Three charges in a plane, odd under reflection: bounding the mean distance between particles 1 and 2 from both sides by a moment bootstrap

Particles 1, 2 and 3 move in the xy plane with masses 1, 2 and 2 and charges −1, −1 and 2, and their centre of mass is at rest. The distances of 1 and 2 from 3 are a and b, and from each other u. Throughout, ∇² stands for Σ∇ᵢ²/mᵢ and ∇f·∇g for Σ∇ᵢf·∇ᵢg/mᵢ, summed over the moving particles. E is the lowest level with orbital angular momentum 0 whose spatial wave function is odd under y → −y. In units with ħ = 1, in which the Coulomb energy of unit charges at unit distance is 1,
  H = −∇²/2 + V, with V = −2/a − 2/b + 1/u.
Take it as known from a trial state that E ≤ −1.0964. The trial state's other means are not bounds, however. The task is to bound the mean distance between particles 1 and 2 in the exact state, without a basis set.

The configurations are |a − b| ≤ u ≤ a + b. The cosines of the triangle's angles at 1, 2 and 3 are c₁ = (a² + u² − b²)/(2au), c₂ = (b² + u² − a²)/(2bu) and c = (a² + b² − u²)/(2ab). The Cartesian coordinates x₁, y₁, x₂, y₂ are measured from 3. The lowest state is unique and has no nodes beyond those that its symmetry forces, so it is χ times a function of a, b and u, where χ = x₁y₂ − y₁x₂. As ∇²χ = 0, ∇²(χf) = χΔf, where Δf = ∇²f + 2∇χ·∇f/χ. Then
  |∇a|² = 3/2, |∇b|² = 1, |∇u|² = 3/2, ∇a·∇b = c/2, ∇a·∇u = c₁, ∇b·∇u = c₂/2, Δa = 9/(2a), Δb = 3/b, Δu = 9/(2u).
The quantity to bound is the mean of O = u. In the trial state, which comes from a large variational calculation, this mean is about 3.6 (computed).

Let ψ be the lowest state, ⟨X⟩ the mean of X with weight |ψ|², and g = ∇ ln(ψ/χ). For any function f, ⟨f(H − E)⟩ = 0, which after integrating by parts reads
  ⟨f|g|²/2 + f(V − E) − Δf/4⟩ = 0.
For any vector field Y, integrating by parts gives
  ⟨Y·g + div Y/2⟩ = 0,
where div includes the weight |χ|², so that div(h∇v) = ∇h·∇v + hΔv. Here Y and ∇f must stay bounded near the charges, have no jumps, and grow at most like a power, so that no boundary term is left. The bootstrap keeps a few of these identities, forgets that they come from a wave function, and allows any probability distribution of the configuration and of g that satisfies them. The bound is the most extreme mean of any allowed distribution. An identity that this distribution already satisfies can't improve it alone. One that it violates may not either, if other distributions tie with it. To prove a bound, add the identities with multipliers, so that f and Y become sums, and κ multiplies the virial theorem, ⟨|g|²/2 − V′/2⟩ = 0, where V′ is the derivative of V with respect to a dilation, which multiplies each term by its degree in length. Completing the square in g gives
  ⟨f(V − E) − κV′/2 − Δf/4 + div Y/2 − |Y|²/(2(f + κ))⟩ ≤ 0, provided that f ≥ 0 and f + κ ≥ 0.
As f ≥ 0, this stays true with E raised to −1.0964. Call the function in these brackets U. Then if O + U ≥ C everywhere, ⟨O⟩ ≥ C, and if O − U ≤ C everywhere, ⟨O⟩ ≤ C. “Proved” means that this was verified rigorously for all configurations by Bernstein subdivision. Proved bounds are rounded outwards. Limits are for ε → 0⁺, and a vanishing probability can still add to a mean that is large there. The distributions are rounded, so they meet even the kept identities only to within about 3% of their terms.

Each round scans a list of 27 simple identities (26 for the upper bound) for single additions, taking each f with its matching Y. It also looks for groups, by adding all the identities up to some degree and, if they gain, dropping the least useful in turn. It sets aside additions that gain too little, are numerically doubtful, or would bring more than 8 new identities or 18 in all. Of the rest it keeps the one with the largest estimate of ln(old gap/new gap)/(n + 1), even if another has a better bound. Here n is the number of identities added, and the gap is to the trial state's mean of O. Any other additions shown are picked afterwards, and only if their bounds are worse and don't nearly tie. The tests on the distributions also come afterwards, and play no part in the choice.

First the lower bound. Start with (1), (2) and (3):
  (1) f = 1: ⟨|g|²⟩/2 − 2⟨1/a⟩ − 2⟨1/b⟩ + ⟨1/u⟩ − E = 0.
  (2) Y = ∇a: ⟨∇a·g⟩ + 9⟨1/a⟩/4 = 0.
  (3) Y = ∇b: ⟨∇b·g⟩ + 3⟨1/b⟩/2 = 0.
With f = 0.75 and Y = 0.67∇a + ∇b, ⟨O⟩ ≥ 0.9 is proved.
The allowed distribution with the smallest ⟨O⟩ is about this one (computed), which no wave function has:
  probability 1 at a = 1/ε, b = 1/ε + 1, u = 1 (both far away, in line on the same side of 3), with g = −0.893∇a − 1.33∇b
  probability 1.2ε at a = 2 + ε, b = ε, u = 2 (particle 2 at 3, in line on the same side of 3), with g = −0.893∇a − 1.33∇b
  probability 0.89ε at a = ε, b = 2 + ε, u = 2 (particle 1 at 3, in line on the same side of 3), with g = −0.893∇a − 1.33∇b

Round 1. Some of the candidate identities, tested on this distribution with E = −1.0964:
  (4) Y = ∇u: ⟨∇u·g⟩ + 9⟨1/u⟩/4 = 0.
    Here the left side is 0.23 + 2.25 ≈ 2.48.
  (5) The virial theorem, from ⟨[H, G]⟩ = 0 for the generator G of dilations: ⟨|g|²⟩/2 − ⟨1/a⟩ − ⟨1/b⟩ + ⟨1/u⟩/2 = 0.
    Here the left side is 2.08 − 0.89 − 1.20 + 0.50 ≈ 0.49.
Adding identities to those kept so far would give (computed):
  (4): ⟨O⟩ ≥ 1.62
  (5): ⟨O⟩ ≥ 1.22
Keep (4). With f = 1.49 and Y = 1.33∇a + 2∇b + 0.7∇u, ⟨O⟩ ≥ 1.57 is proved.

Round 2. Some of the candidate identities:
  (6) f = u: ⟨u|g|²⟩/2 − 9⟨1/u⟩/8 + 1 − 2⟨u/a⟩ − 2⟨u/b⟩ − E⟨u⟩ = 0.
  (7) Y = u∇a: ⟨u∇a·g⟩ + 9⟨u/a⟩/4 + ⟨c₁⟩/2 = 0.
  (8) Y = u∇b: ⟨u∇b·g⟩ + 3⟨u/b⟩/2 + ⟨c₂⟩/4 = 0.
  (9) f = a: ⟨a|g|²⟩/2 − 9⟨1/a⟩/8 − 2 − 2⟨a/b⟩ + ⟨a/u⟩ − E⟨a⟩ = 0.
  (10) Y = a∇a: ⟨a∇a·g⟩ + 3 = 0.
  (11) Y = a∇b: ⟨a∇b·g⟩ + 3⟨a/b⟩/2 + ⟨c⟩/4 = 0.
  (12) f = b²: ⟨b²|g|²⟩/2 − 2 − 2⟨b²/a⟩ + ⟨b²/u⟩ − 2⟨b⟩ − E⟨b²⟩ = 0.
  (13) Y = b²∇a: ⟨b²∇a·g⟩ + 9⟨b²/a⟩/4 + ⟨bc⟩/2 = 0.
  (14) Y = b²∇b: ⟨b²∇b·g⟩ + 5⟨b⟩/2 = 0.
Adding identities to those kept so far would give (computed):
  (5): ⟨O⟩ ≥ 2.05
  (6), (7) and (8): no gain (meaning under about 1% of what is left to gain)
  (9), (10) and (11): ⟨O⟩ ≥ 1.70
  (12), (13) and (14): no gain
Keep (5). With f = 0.46, Y = 1.3∇a + 2∇b + ∇u and κ = 2, ⟨O⟩ ≥ 2.01 is proved.

Round 3. Some of the candidate identities:
  (15) Y = u∇u: ⟨u∇u·g⟩ + 3 = 0.
  (16) f = b: ⟨b|g|²⟩/2 − 3⟨1/b⟩/4 − 2 − 2⟨b/a⟩ + ⟨b/u⟩ − E⟨b⟩ = 0.
  (17) Y = b∇a: ⟨b∇a·g⟩ + 9⟨b/a⟩/4 + ⟨c⟩/4 = 0.
  (18) f = ab: ⟨ab|g|²⟩/2 − 3⟨a/b⟩/4 − 9⟨b/a⟩/8 − 2⟨a⟩ + ⟨ab/u⟩ − 2⟨b⟩ − ⟨c⟩/4 − E⟨ab⟩ = 0.
  (19) Y = ab∇a: ⟨ab∇a·g⟩ + 3⟨b⟩ + ⟨ac⟩/4 = 0.
  (20) Y = ab∇b: ⟨ab∇b·g⟩ + 2⟨a⟩ + ⟨bc⟩/4 = 0.
  (21) Y = b∇b: ⟨b∇b·g⟩ + 2 = 0.
Adding identities to those kept so far would give (computed):
  (18), (19) and (20): no gain
  (9), (11), (15), (16), (17) and (21): ⟨O⟩ ≥ 2.56
  (9), (10) and (11): ⟨O⟩ ≥ 2.08
  (16), (17) and (21): no gain
Keep (9), (11), (15), (16), (17) and (21). Leaving one of them out would give, for example (computed):
  (9), (11), (15), (16) and (17) alone: ⟨O⟩ ≥ 2.39
  (9), (11), (16), (17) and (21) alone: ⟨O⟩ ≥ 2.13
With f = 1.3 + 0.6a + 0.9b, Y = (3 + 0.8b)∇a + (4.3 + 0.8a + 0.8b)∇b + (0.08 + 0.7u)∇u and κ = 3, ⟨O⟩ ≥ 2.52 is proved.
The allowed distribution with the smallest ⟨O⟩ is about this one (computed), which no wave function has:
  probability 0.345 at a = 2.09, b = 1.27, u = 2.24 (80° apart as seen from 3), with g = −0.6∇a − 1.04∇b − 0.25∇u
  probability 0.32 at a = 2.16, b = 1, u = 2.16 (77° apart as seen from 3), with g = −0.585∇a − 1.05∇b − 0.25∇u
  probability 0.31 at a = 1.46, b = 2.42, u = 2.42 (72° apart as seen from 3), with g = −0.671∇a − 1.01∇b − 0.24∇u
  probability 0.025 at a = 2.2, b = 0.4, u = 1.8 (in line on the same side of 3), with g = −0.555∇a − 1.07∇b − 0.22∇u
  probability 0.39ε² at a = 1/ε + ε, b = ε, u = 1/ε (particle 2 at 3, particle 1 far away, in line on the same side of 3), with g = −1.33∇b − 1.17∇u
  probability 0.3ε² at a = 1/ε², b = 1/ε, u = 1/ε² + 1/ε (both far away, in line on opposite sides of 3), with g = −1.33∇b − 1.17∇u
  probability 0.15ε² at a = 1/ε², b = 1/ε² + 1/ε, u = 1/ε (both far away, in line on the same side of 3), with g = −0.533∇a − 1.07∇b

Round 4. Some of the candidate identities, tested on this distribution with E = −1.0964:
  (6) as above.
    Here the left side is 3.31 − 0.50 + 1.00 − 2.45 − 4.22 + 2.81 ≈ −0.05.
  (7) as above.
    Here the left side is −2.92 + 2.75 + 0.35 ≈ 0.18.
  (12) as above.
    Here the left side tends to +∞.
  (13) as above.
    Here the left side tends to −∞.
  (22) Y = a∇u: ⟨a∇u·g⟩ + 9⟨a/u⟩/4 + ⟨c₁⟩/2 = 0.
    Here the left side is −2.67 + 1.93 + 0.35 ≈ −0.39.
  (10) as above.
    Here the left side is −2.71 + 3.00 ≈ 0.29.
Adding identities to those kept so far would give (computed):
  (6), (7), (12), (13) and (22): ⟨O⟩ ≥ 2.86
  (10): ⟨O⟩ ≥ 2.60
  (7): ⟨O⟩ ≥ 2.57
Keep (6), (7), (12), (13) and (22). Leaving one of them out would give, for example (computed):
  (6), (7), (12) and (13) alone: ⟨O⟩ ≥ 2.65
  (6), (12), (13) and (22) alone: ⟨O⟩ ≥ 2.74
With f = 1.47a + 2.15b + 0.4u + 0.08b², Y = (2.97 + 1.6b + 0.8u + 0.09b²)∇a + (4.44 + 2.5a + 2.4b)∇b + (−0.5 − 0.6a + 1.68u)∇u and κ = 5, ⟨O⟩ ≥ 2.83 is proved.

Now the upper bound. Start with (1), (2) and (3).
No bound is found with these alone, so the search first adds (6), (8), (9), (11), (17) and (21).
With f = 2.3 + 4.04a + 1.99u and Y = (6.1 + 1.77b)∇a + (4 + 6.4a − 1.64b + 1.64u)∇b, ⟨O⟩ ≤ 6.3 is proved.

Round 1. Some of the candidate identities:
  (23) Y = b∇u: ⟨b∇u·g⟩ + 9⟨b/u⟩/4 + ⟨c₂⟩/4 = 0.
Adding identities to those kept so far would give (computed):
  (16): ⟨O⟩ ≤ 5.77
  (4): ⟨O⟩ ≤ 5.61
  (23): no gain
Keep (4). With f = 3.8a + 2.12u and Y = (6.1 + 1.9b)∇a + (1 + 6a − 1.8b + 1.9u)∇b + 1.5∇u, ⟨O⟩ ≤ 5.7 is proved.

Round 2. Some of the candidate identities:
  (24) f = u²: ⟨u²|g|²⟩/2 − 3 − 2⟨u²/a⟩ − 2⟨u²/b⟩ + ⟨u⟩ − E⟨u²⟩ = 0.
  (25) Y = u²∇a: ⟨u²∇a·g⟩ + 9⟨u²/a⟩/4 + ⟨uc₁⟩ = 0.
  (26) Y = au∇u: ⟨au∇u·g⟩ + 3⟨a⟩ + ⟨uc₁⟩/2 = 0.
  (27) f = a²: ⟨a²|g|²⟩/2 − 3 − 2⟨a²/b⟩ + ⟨a²/u⟩ − 2⟨a⟩ − E⟨a²⟩ = 0.
  (28) Y = a²∇a: ⟨a²∇a·g⟩ + 15⟨a⟩/4 = 0.
  (29) Y = a²∇b: ⟨a²∇b·g⟩ + 3⟨a²/b⟩/2 + ⟨ac⟩/2 = 0.
Adding identities to those kept so far would give (computed):
  (23): no gain
  (16): ⟨O⟩ ≤ 5.48
  (10), (19), (24), (25), (26), (27), (28) and (29): ⟨O⟩ ≤ 4.04
  (5): ⟨O⟩ ≤ 5.58
  (7): ⟨O⟩ ≤ 5.50
Keep (10), (19), (24), (25), (26), (27), (28) and (29). Leaving one of them out would give, for example (computed):
  (10), (24), (25), (26), (27), (28) and (29) alone: ⟨O⟩ ≤ 4.41
  (10), (19), (24), (25), (26), (27) and (29) alone: ⟨O⟩ ≤ 4.29
With f = 3.27 + 0.1a + 1.47u + 0.92a² + 0.055u² and Y = (2.96 + 0.9a + 1.36b + 0.23a² − 0.15ab + 0.05u²)∇a + (4.5 + 1.2a − b + 0.9u + 1.3a²)∇b + (0.24au − 0.7)∇u, ⟨O⟩ ≤ 4.07 is proved.

Together, 2.83 ≤ ⟨O⟩ ≤ 4.07.